Bounds from concavity in the t–J model on a chain with four-rings and three sites per cell at n = 5/6

Spin-½ electrons move on an infinite one-dimensional lattice with sites A, B and C in each cell, and the operators c are projected so that no site is doubly occupied. Each cell's bonds, with the far end's cell offset in brackets, are of three types:
  α: A–B
  β: A–C, B–C(1)
  γ: A–A(1), B–B(1)
Coordination numbers are 4 for A and B, and 2 for C.

  H = Σ_bonds [−t T_ij + J(S_i·S_j − (1/4) n_i n_j)],

with T_ij = Σ_σ (c†_iσ c_jσ + h.c.), n_i = n_i↑ + n_i↓ and S_i the spin at i. Here t = 1 and J = 0.5. There are n = 5/6 electrons per site, or 5/2 per cell, and e is the ground-state energy per site. What do energy bounds at other values of J prove about w = ⟨∂H/∂J⟩ per site, in any ground state at J = 0.5?

Bounds on e and w are rounded outwards (lower ones down, upper ones up). Gaps come from the printed numbers.

Here w = (1/3)⟨S_i·S_j on α bonds⟩ − (1/12)⟨n_i n_j on α bonds⟩ + (2/3)⟨S_i·S_j on β bonds⟩ − (1/6)⟨n_i n_j on β bonds⟩ + (2/3)⟨S_i·S_j on γ bonds⟩ − (1/6)⟨n_i n_j on γ bonds⟩, averaged over equivalent terms. The ground state at J = 0.5 is a trial state at any other J, so e(J) ≤ e(0.5) + (J − 0.5)w. A lower bound at a larger J therefore limits w from below, and one at a smaller J from above.

Lower bounds come from Anderson's argument. In a symmetry-averaged state equivalent terms have equal means, so one cell of H − μ Σ n_i has the same mean as any cluster operator h with the same total coefficient for each type of term. That mean is at least the lowest level of h over all particle numbers. The equivalent sites are A ~ B. The coefficients are optimized on the sites A0 B0 A1 B1 C1, and then on B0 A1 B1 A2 B2 C2 A3 B3 C3 A4, there with T_ij and S_i·S_j allowed on further pairs, in 7 s a point. Sites are named by position, so B1 is site B of cell 1. Upper bounds are from matrix-product states of bond dimension up to 56. The gap between the two is given relative to the energy that the upper bound gains over uncorrelated sites, filled at random.

At J = 0.5, with sites numbered from 1 as listed, the coefficients on five sites, at μ = 1.4, round to
  h = −(T_12 + T_34)/2 − 2(T_25 + T_35)/2 − 2(T_13 + T_24)/2 + 0.5(S_1·S_2 + S_3·S_4)/2 + (S_2·S_5 + S_3·S_5)/2 + (S_1·S_3 + S_2·S_4)/2 − 0.125(n_1 n_2 + n_3 n_4)/2 − 0.25(n_2 n_5 + n_3 n_5)/2 − 0.25(n_1 n_3 + n_2 n_4)/2 − 1.33(n_1 + n_4)/2 − 1.47(n_2 + n_3)/2 − 1.4 n_5.
With 0, 1, 2, … electrons the lowest levels are about 0.00, −2.98, −5.11, −5.79, −5.896, −5.898. The proved minimum gives e ≥ [−5.8979 + 1.4 × 2.5]/3 ≥ −0.800. A separate certificate, not shown, has less rounded coefficients, and its own minimum over all particle numbers gives −0.799.

At J = 1, the coefficients on five sites, at μ = 0.35, round to
  h = −(T_12 + T_34)/2 − 2(T_25 + T_35)/2 − 2(T_13 + T_24)/2 + (S_1·S_2 + S_3·S_4)/2 + 2(S_2·S_5 + S_3·S_5)/2 + 2(S_1·S_3 + S_2·S_4)/2 − 0.25(n_1 n_2 + n_3 n_4)/2 − 0.5(n_2 n_5 + n_3 n_5)/2 − 0.5(n_1 n_3 + n_2 n_4)/2 − 0.23(n_1 + n_4)/2 − 0.47(n_2 + n_3)/2 − 0.35 n_5.
The levels are about 0.00, −2.30, −4.04, −4.28, −4.448, −4.446. The proved minimum gives e ≥ [−4.4478 + 0.35 × 2.5]/3 ≥ −1.191.

The table's other lower bounds, including all those on 10 sites, come from separate certificates that are not shown. Unless stated otherwise, what follows uses the better lower bound in each row.
J | lower bound, 5 sites | lower bound, 10 sites | upper bound | uncorrelated sites | gap
0 | −0.594 | −0.507 | – | – | –
0.125 | −0.605 | −0.531 | – | – | –
0.25 | −0.645 | −0.589 | −0.558 | −0.072 | 6.4%
0.375 | −0.712 | −0.659 | – | – | –
0.5 | −0.799 | −0.733 | −0.703 | −0.145 | 5.4%
0.75 | −0.991 | −0.891 | – | – | –
1 | −1.191 | −1.059 | −1.021 | −0.289 | 5.2%
1.5 | −1.609 | −1.425 | – | – | –
2 | −2.047 | −1.820 | – | – | –

The chords from J = 0.5 are:
  to 0: w ≤ (−0.703 + 0.507)/0.5 ≤ −0.392
  to 0.125: w ≤ (−0.703 + 0.531)/0.375 ≤ −0.458
  to 0.25: w ≤ (−0.703 + 0.589)/0.25 ≤ −0.456
  to 0.375: w ≤ (−0.703 + 0.659)/0.125 ≤ −0.352
  to 0.75: w ≥ (−0.891 + 0.703)/0.25 ≥ −0.752
  to 1: w ≥ (−1.059 + 0.703)/0.5 ≥ −0.712
  to 1.5: w ≥ (−1.425 + 0.703) ≥ −0.722
  to 2: w ≥ (−1.820 + 0.703)/1.5 ≥ −0.745
So −0.712 ≤ w ≤ −0.458, from J = 1 and 0.125. The trial state has −0.605 (uncertified). With five sites the range is −0.896 to −0.261. The short chord to 0.75 is not the best, and over so small a step the gap 0.03 amounts to 0.12 in w.

At J = 0.25 the best chords go to 0.75 and 0.125: w ≥ (−0.891 + 0.558)/0.5 ≥ −0.666 and w ≤ (−0.558 + 0.531)/0.125 ≤ −0.216, against −0.548 in the trial state.
At J = 1 the best chords go to 2 and 0.375: w ≥ (−1.820 + 1.021) ≥ −0.799 and w ≤ (−1.021 + 0.659)/0.625 ≤ −0.579, against −0.659 in the trial state.
These two ranges overlap, so they do not prove that w changes at all. Concavity also fills in the table: e(0.625) is at least the average of −0.733 and −0.891, so at least −0.812, and at most −0.703 + 0.125 × (−0.458) ≤ −0.760.